Order of two Bloch levels at k = (0, 1/2, 0) in a monoclinic lattice with space group Pm

A particle in the infinite continuum has H = −∇² + V, with

V = 0.2 C₁ − 0.2 C₂ + 0.1 C₃ + 0.1 C₄
C₁ = cos y
C₂ = cos x
C₃ = sin x cos y
C₄ = cos(x − z)

The coordinates are the phases bᵢ·r of the cell's reciprocal basis, so ∇² = ∂x² + 0.5∂x∂z + 0.75∂y² + 2∂z², with energies in units of ħ²b₁²/2m. Reciprocal vectors G = (h, j, l) have integer entries, and |G|² = h² + 0.5hl + 0.75j² + 2l².

At Bloch vector k = (0, 1/2, 0), sector A is even under (x, y, z) → (x, −y, z). Sector B is odd under (x, −y, z). Bound their lowest levels, E_A and E_B, and Δ = E_B − E_A.

Bounds are rounded outwards (lower ones down, upper ones up). Percentages and bounds on Δ come from the printed numbers.

Term by term V ≥ −(0.2×1 + 0.2×1 + 0.1×1 + 0.1×1) = −0.6, and subdividing the cell proves V ≥ v = −0.524.

Sector A has symmetrized waves of kinetic energy 0.1875, 1.1875, 1.1875, …, of which twelve are needed.

function | kinetic energy t | mean square
f₁ = cos(y/2) | 0.1875 | 1/2
f₂ = cos x cos(y/2) | 1.1875 | 1/4
f₃ = sin x cos(y/2) | 1.1875 | 1/4
f₄ = cos(3y/2) | 1.6875 | 1/2
f₅ = cos(y/2) cos z | 2.1875 | 1/4
f₆ = cos x cos(3y/2) | 2.6875 | 1/4
f₇ = sin x cos(3y/2) | 2.6875 | 1/4
f₈ = cos(x − z) cos(y/2) | 2.6875 | 1/4
f₉ = cos 2x cos(y/2) | 4.1875 | 1/4
f₁₀ = sin 2x cos(y/2) | 4.1875 | 1/4
f₁₁ = cos(2x − z) cos(y/2) | 5.1875 | 1/4
f₁₂ = sin 2x cos(3y/2) | 5.6875 | 1/4

C₁f₁ = (1/2) f₁ + (1/2) f₄
C₂f₁ = f₂
C₃f₁ = (1/2) f₃ + (1/2) f₇
C₄f₁ = f₈
Vf₁ = 0.1 f₁ − 0.2 f₂ + 0.05 f₃ + 0.1 f₄ + 0.05 f₇ + 0.1 f₈
C₁f₂ = (1/2) f₂ + (1/2) f₆
C₂f₂ = (1/2) f₁ + (1/2) f₉
C₃f₂ = (1/4) f₁₀ + (1/4) f₁₂
C₄f₂ = (1/2) f₅ + (1/2) f₁₁
Vf₂ = −0.1 f₁ + 0.1 f₂ + 0.05 f₅ + 0.1 f₆ − 0.1 f₉ + 0.025 f₁₀ + 0.05 f₁₁ + 0.025 f₁₂

So f₁ has energy θ = 0.1875 + 0.1 = 0.2875, and squared couplings (after normalization) w₂ = 0.2²/2 = 0.02, w₃ = 0.05²/2 = 0.00125, w₄ = 0.1² = 0.01, w₇ = 0.05²/2 = 0.00125 and w₈ = 0.1²/2 = 0.005. Orthogonal to f₁ and f₂, H ≥ t + v ≥ 1.1875 − 0.524 = 0.6635. So E = 0.2507 is a lower bound if the Schur complement of H − E on f₁ and f₂ is nonnegative. Each other function lowers that by at most the product of its couplings over t + v − E, which leaves 1/2 × [[a, b], [b, c]], with
a = 0.0368 − 0.00125/0.4128 − 0.01/0.9128 − 0.00625/1.9128 ≥ 0.01954
c = 0.5184 − 0.00125/1.4128 − 0.005/1.9128 − 0.0053125/3.4128 − 0.00125/4.4128 − 0.0003125/4.9128 ≥ 0.51299
b = −0.1
As a > 0 and ac ≥ b², E_A ≥ 0.2507. From above, f₁ + u f₂ has energy (0.2875 − 0.2 u + 0.64375 u²)/(1 + 0.5 u²), and u = 0.2 gives E_A ≤ 0.2679.

Sector B starts at t = 0.1875, 1.1875, 1.1875, …, of which twelve are needed.

function | t | mean square
g₁ = sin(y/2) | 0.1875 | 1/2
g₂ = sin x sin(y/2) | 1.1875 | 1/4
g₃ = cos x sin(y/2) | 1.1875 | 1/4
g₄ = sin(3y/2) | 1.6875 | 1/2
g₅ = sin(y/2) cos z | 2.1875 | 1/4
g₆ = sin x sin(3y/2) | 2.6875 | 1/4
g₇ = cos x sin(3y/2) | 2.6875 | 1/4
g₈ = cos(x − z) sin(y/2) | 2.6875 | 1/4
g₉ = sin 2x sin(y/2) | 4.1875 | 1/4
g₁₀ = cos 2x sin(y/2) | 4.1875 | 1/4
g₁₁ = cos(2x − z) sin(y/2) | 5.1875 | 1/4
g₁₂ = sin 2x sin(3y/2) | 5.6875 | 1/4

C₁g₁ = −(1/2) g₁ + (1/2) g₄
C₂g₁ = g₃
C₃g₁ = −(1/2) g₂ + (1/2) g₆
C₄g₁ = g₈
Vg₁ = −0.1 g₁ − 0.05 g₂ − 0.2 g₃ + 0.1 g₄ + 0.05 g₆ + 0.1 g₈
C₁g₃ = −(1/2) g₃ + (1/2) g₇
C₂g₃ = (1/2) g₁ + (1/2) g₁₀
C₃g₃ = −(1/4) g₉ + (1/4) g₁₂
C₄g₃ = (1/2) g₅ + (1/2) g₁₁
Vg₃ = −0.1 g₁ − 0.1 g₃ + 0.05 g₅ + 0.1 g₇ − 0.025 g₉ − 0.1 g₁₀ + 0.05 g₁₁ + 0.025 g₁₂

Here θ = 0.1875 − 0.1 = 0.0875, and w₂ = 0.05²/2 = 0.00125, w₃ = 0.2²/2 = 0.02, w₄ = 0.1² = 0.01, w₆ = 0.05²/2 = 0.00125 and w₈ = 0.1²/2 = 0.005. Keeping g₁ and g₃, with E = 0.0539 below 1.1875 − 0.524:
a = 0.0336 − 0.00125/0.6096 − 0.01/1.1096 − 0.00625/2.1096 ≥ 0.01957
c = 0.5168 − 0.00125/1.6096 − 0.005/2.1096 − 0.0053125/3.6096 − 0.00125/4.6096 − 0.0003125/5.1096 ≥ 0.51184
b = −0.1
As a > 0 and ac ≥ b², E_B ≥ 0.0539. From above, g₁ + u g₃ has energy (0.0875 − 0.2 u + 0.54375 u²)/(1 + 0.5 u²), and u = 0.2 gives E_B ≤ 0.0679.

So far −0.214 ≤ Δ ≤ −0.1828, which already puts B lower. Now let P project on a sector's n functions of least kinetic energy, listed above or not. Ritz's upper bound ignores the rest. Schur's lower bound keeps the couplings to them, but lowers V to −0.524 among them. Aronszajn's lowers W = V + 0.524 ≥ 0 to WP(PWP)⁻¹PW, and also bounds the second level, which Temple's inequality needs.

sector | n | Ritz (upper) | Schur | Aronszajn | Temple | (upper − best lower)/splitting | time
A | 1 | 0.288 | 0.225 | 0.230 | 0.187 | 29% | 4 ms
A | 3 | 0.267 | 0.252 | 0.253 | 0.249 | 7.0% | 5 ms
A | 10 | 0.25737 | 0.25723 | 0.25724 | 0.25691 | 0.065% | 5 ms
A | 23 | 0.2572635 | 0.2572543 | 0.2572545 | 0.2572181 | 0.0045% | 5 ms
A | 56 | 0.25725546 | 0.25725523 | 0.25725523 | 0.25725343 | 0.00012% | 11 ms
B | 1 | 0.088 | 0.041 | 0.045 | 0.022 | 22% | 5 ms
B | 3 | 0.067 | 0.054 | 0.054 | 0.049 | 6.5% | 3 ms
B | 10 | 0.05778 | 0.05765 | 0.05765 | 0.05732 | 0.065% | 5 ms
B | 23 | 0.0576764 | 0.0576676 | 0.0576678 | 0.0576310 | 0.0043% | 7 ms
B | 56 | 0.05766864 | 0.05766842 | 0.05766842 | 0.05766662 | 0.00011% | 10 ms

Hence −0.19958704 ≤ Δ ≤ −0.19958659, and B is lower. Among all the levels at this k (uncertified), E_A is band 2 and E_B is band 1.

First-order perturbation theory gives Δ = −0.2. Second order gives 0.2875 − 0.02125/1 − 0.01/1.5 − 0.00625/2.5 ≈ 0.257083 for A, which is provably too low, by about 0.086% of |Δ|. For B it gives 0.0875 − 0.02125/1 − 0.01/1.5 − 0.00625/2.5 ≈ 0.057083, which is provably too low, by about 0.29% of |Δ|.

Against E_B ≈ 0.0576684 (from a more precise calculation), at n = 10 the Ritz value, 0.0577714, is 0.0001030 too high and the Schur bound, 0.0576572, is 0.0000112 too low. The omitted part of the state has mean kinetic energy 4.5 and mean potential −0.11 (uncertified), where the bound assumes −0.524. Giving every omitted function the least of their kinetic energies, 3.6875, makes the Schur bound 0.0576258, which multiplies its error by 3.8. Using the floor −0.6 instead makes the Schur bound 0.0576550, which multiplies its error by 1.2.